The magnetization curve of the spin-½ Heisenberg four-leg ladder

Each cell n ∈ ℤ has spins aₙ, bₙ, cₙ and dₙ of length ½ (ħ = 1), and

H = H₀ − h Sᶻ_total, with H₀ = Σₙ [−aₙ·aₙ₊₁ − bₙ·bₙ₊₁ − cₙ·cₙ₊₁ − dₙ·dₙ₊₁ + aₙ·bₙ + bₙ·cₙ + cₙ·dₙ].

Bound M, the ground state's Sᶻ per cell, for h ≥ 0.

Bounds on energies, M and h are rounded outwards (lower ones down, upper ones up). Widths come from the printed bounds.

Let e(h) be the ground-state energy per cell. At h = 1.2, the translates of

K = −a₁·a₂ − b₁·b₂ − c₁·c₂ − d₁·d₂ + 0.5 a₁·b₁ + 0.5 a₂·b₂ + 0.5 b₁·c₁ + 0.5 b₂·c₂ + 0.5 c₁·d₁ + 0.5 c₂·d₂ − 0.6 aᶻ₁ − 0.6 aᶻ₂ − 0.6 bᶻ₁ − 0.6 bᶻ₂ − 0.6 cᶻ₁ − 0.6 cᶻ₂ − 0.6 dᶻ₁ − 0.6 dᶻ₂

add up to H. The lowest sectors of K begin at −2.718 for total Sᶻ = 1 (56 states), −2.9665 for 2 (28), −2.904 for 3 (8) and −2.65 for 4 (1). So e(1.2) ≥ −2.967.

Below, L ≤ e comes in the same way from clusters of up to eleven spins, with optimized weights. These are separate certificates, which are not printed, and L(1.2) = −2.921 improves on the bound from K. A matrix-product state with ⟨H₀⟩ ≤ ε and magnetization m (both rounded safely) gives e ≤ U = ε − hm, rounded up. Reversing all spins shows that M ≥ 0 for h > 0. A ground state at h is a trial state at h′, so (h′ − h)M ≤ U(h) − L(h′), and the best h′ on each side gives the last column. A cluster certificate proves M = 2 for h > 1.708.

h | ε | m | U | L | proved M
0 | −2.1311 | 0 | −2.1311 | −2.215 | within ±0.35
0.2 | −2.1112 | 0.1677 | −2.1447 | −2.229 | 0 to 0.58
0.4 | −2.0342 | 0.4231 | −2.2034 | −2.271 | 0 to 0.81
0.6 | −1.9084 | 0.6756 | −2.3137 | −2.375 | 0.21 to 1.02
0.8 | −1.7582 | 0.8912 | −2.4711 | −2.526 | 0.50 to 1.13
1 | −1.6406 | 1.0243 | −2.6649 | −2.719 | 0.72 to 1.29
1.2 | −1.4406 | 1.2053 | −2.8869 | −2.921 | 0.90 to 1.49
1.4 | −1.1379 | 1.4376 | −3.1505 | −3.183 | 1.14 to 1.69
1.6 | −0.6864 | 1.7376 | −3.4665 | −3.487 | 1.41 to 1.92
1.8 | −0.25 | 2 | −3.85 | −3.85 | 2

The trial magnetization rises at every step of this grid until it saturates.

At h = 0.8, the rows 0.4 and 1.2 give (−2.271 + 2.4711)/0.4 ≤ M ≤ (−2.4711 + 2.921)/0.4. That interval depends on the cluster (a run of sites in the order a₁, b₁, c₁, d₁, a₂, …) as follows.

best of up to three clusters of each length, by the sum of both L | L(0.4) | L(1.2) | M(0.8) | width, as a part of saturation | time
a₁…d₂ | −2.318 | −2.967 | 0.38 to 1.24 | 43% | 0.07 s
a₁…a₃ | −2.295 | −2.963 | 0.44 to 1.23 | 40% | 0.6 s
b₁…c₃ | −2.296 | −2.927 | 0.43 to 1.14 | 36% | 0.8 s
first table (up to 11 spins) | −2.271 | −2.921 | 0.50 to 1.13 | 32% | 2 s

The rounded table can't prove an exactly flat plateau, but it limits how wide one can be. A state of magnetization M has ⟨H₀⟩ ≥ L + hM for every row of the first table. To be a ground state it must lie at or below every trial energy, which is possible only between the fields listed here for chosen values of M.

M | ⟨H₀⟩ ≥ | lowest h | highest h
0 | −2.215 | 0 | (−2.0342 + 2.215)/0.4231 ≤ 0.43
1 | −1.719 | (−1.719 + 1.9084)/(1 − 0.6756) ≥ 0.58 | (−1.1379 + 1.719)/(1.4376 − 1) ≤ 1.33